A lower bound from overlapping impurity models for 2,7-naphthoquinodimethane in the Hubbard model

The molecule is C₁₂H₁₀, with the SMILES [CH2]c1ccc2ccc([CH2])cc2c1. Its 12 carbons, numbered in that order, have one π orbital each, and the 13 bonds are 1–2–…–9, 10–11–12, 2–12, 5–11 and 8–10. The Hamiltonian is H = −t Σ hᵢⱼ + U Σ nᵢ↑nᵢ↓, where hᵢⱼ = Σσ (c†ᵢσ cⱼσ + h.c.) hops along a bond. Here t = 1 and U = 3, so energies are in units of t.

We bound E₀, the lowest energy of this finite lattice model with 12 π electrons, by writing H as small impurity models plus free electrons.

Bounds are rounded outwards (lower ones down, upper ones up). Gaps and their percentages come from the printed numbers.

The Hückel levels are ±2.358, ±1.848, ±1.414, ±1.199, ±0.765 and 0 (twice), so 12 free electrons leave an open shell, with two in the two orbitals at 0. The best determinant found, with Sᶻ = 1, gives −7.538 and a Lanczos vector of spin 1 over 853,776 determinants gives E₀ ≤ −8.563. The difference, 1.025, serves as the correlation energy.

Let P be the spin-summed density matrix of free electrons at a temperature τ. For τ = 0.7, the best of seven tried for single atoms, the chemical potential is 0.00 and the occupations, each rounded from its full value, are 1.93, 1.87, 1.77, 1.69, 1.50, 1.00 (×2), 0.50, 0.31, 0.23, 0.13 and 0.07. In P, atom i is tied to just one other orbital, its bath fᵢ ∝ Σ Pᵢⱼcⱼ over j ≠ i. Since 3n↑n↓ = 1.5(n − 1)² + 1.5(n − 1), we take from H, for each atom, the two-orbital piece 1.5(nᵢ − 1)² − vΣσ(c†ᵢσfᵢσ + h.c.), with fᵢ normalized. What remains has no interaction, and the lowest energies of all the parts add up to a lower bound, although the fᵢ overlap. A piece's lowest energy is 0.75 − √(0.5625 + 4v²). Below, fᵢ is row i of 100P, rounded and without its smallest entries, for the first of the equivalent atoms; v is tuned; and the slack is the piece's mean in the symmetry-averaged trial state less its bound.

atoms | fᵢ ∝ | v | energy ≥ | slack
1, 9 | 50c₂ − 5c₄ − 4c₁₁ | 0.36 | −0.2897 | 0.135
2, 8 | 50c₁ + 46c₁₂ + 45c₃ − 8c₅ − 4c₁₀ | 0.88 | −1.1632 | 0.112
3, 7 | 51c₄ + 45c₂ − 9c₁₁ − 5c₆ | 0.45 | −0.4216 | 0.107
4, 6 | 51c₃ + 46c₅ − 10c₁₂ − 5c₁ − 5c₇ − 3c₁₀ | 0.59 | −0.6482 | 0.084
5 | 46c₄ + 46c₆ + 42c₁₁ − 8c₂ − 8c₈ | 0.61 | −0.6821 | 0.130
10, 12 | 47c₁₁ + 46c₈ − 10c₆ − 4c₂ − 3c₄ | 0.43 | −0.3911 | 0.139
11 | 47c₁₀ + 47c₁₂ + 42c₅ − 9c₃ − 9c₇ − 4c₁ − 4c₉ | 0.87 | −1.1448 | 0.099

The 12 pieces add up to at least −7.6545. H's one-body matrix less theirs has eigenvalues e = ±0.7783, ±0.3513, ±0.1361, ±0.0019, ±0.0014 and 0 (twice), and the remainder is Σ e(n − 1) over those orbitals. With 12 electrons Σ e(n − 1) is at least −2.538, so E₀ ≥ −2.538 − 7.6545 = −10.1925. The 12 pieces' slacks add up to 1.383, which is 85% of the 1.6295 between this and the upper bound.

With P unrounded, τ sets how far the baths reach. A piece can also be a bond with its baths (orthogonalized to it and each other), any one-body terms and tuned shares of U. Each bound is found and verified in about 0.2 s for atoms and 1 s for bonds, and gaps are shares of the correlation energy.

τ | neighbours' share of Σ Pᵢⱼ², i ≠ j | E₀ ≥ from 12 atoms | gap | E₀ ≥ from 13 bonds | gap
0.1 | 91% | −10.477 | 187% | −9.529 | 94%
0.2 | 91% | −10.436 | 183% | −9.502 | 92%
0.3 | 93% | −10.342 | 174% | −9.433 | 85%
0.5 | 96% | −10.200 | 160% | −9.284 | 70%
0.7 | 98% | −10.175 | 157% | −9.195 | 62%
1 | 99% | −10.230 | 163% | −9.150 | 57%
2 | 99.9% | −10.405 | 180% | −9.307 | 73%

At τ = 1, the 18 connected triples with their baths (up to six orbitals, 39 s) give E₀ ≥ −8.945, a gap of 37%. Without baths, the bounds and gaps are −15.170 (645%) for atoms, −13.231 (455%) for bonds, −11.128 (250%) for triples and −9.615 (103%) for connected sets of four. At best, −8.945 ≤ E₀ ≤ −8.563. At other U, the best of those temperatures give:

U | best determinant | E₀ ≤ | τ | E₀ ≥ from atoms | gap | τ | E₀ ≥ from bonds | gap
0.5 | −13.7740 | −13.8170 | 0.1 | −14.1501 | 775% | 0.2 | −13.9425 | 292%
1 | −12.397 | −12.565 | 0.2 | −13.203 | 380% | 0.3 | −12.823 | 154%
2 | −9.751 | −10.365 | 0.5 | −11.554 | 194% | 0.7 | −10.823 | 75%
4 | −5.991 | −7.141 | 1 | −9.012 | 163% | 1 | −7.814 | 59%
8 | −3.181 | −4.056 | 2 | −5.853 | 205% | 2 | −4.623 | 65%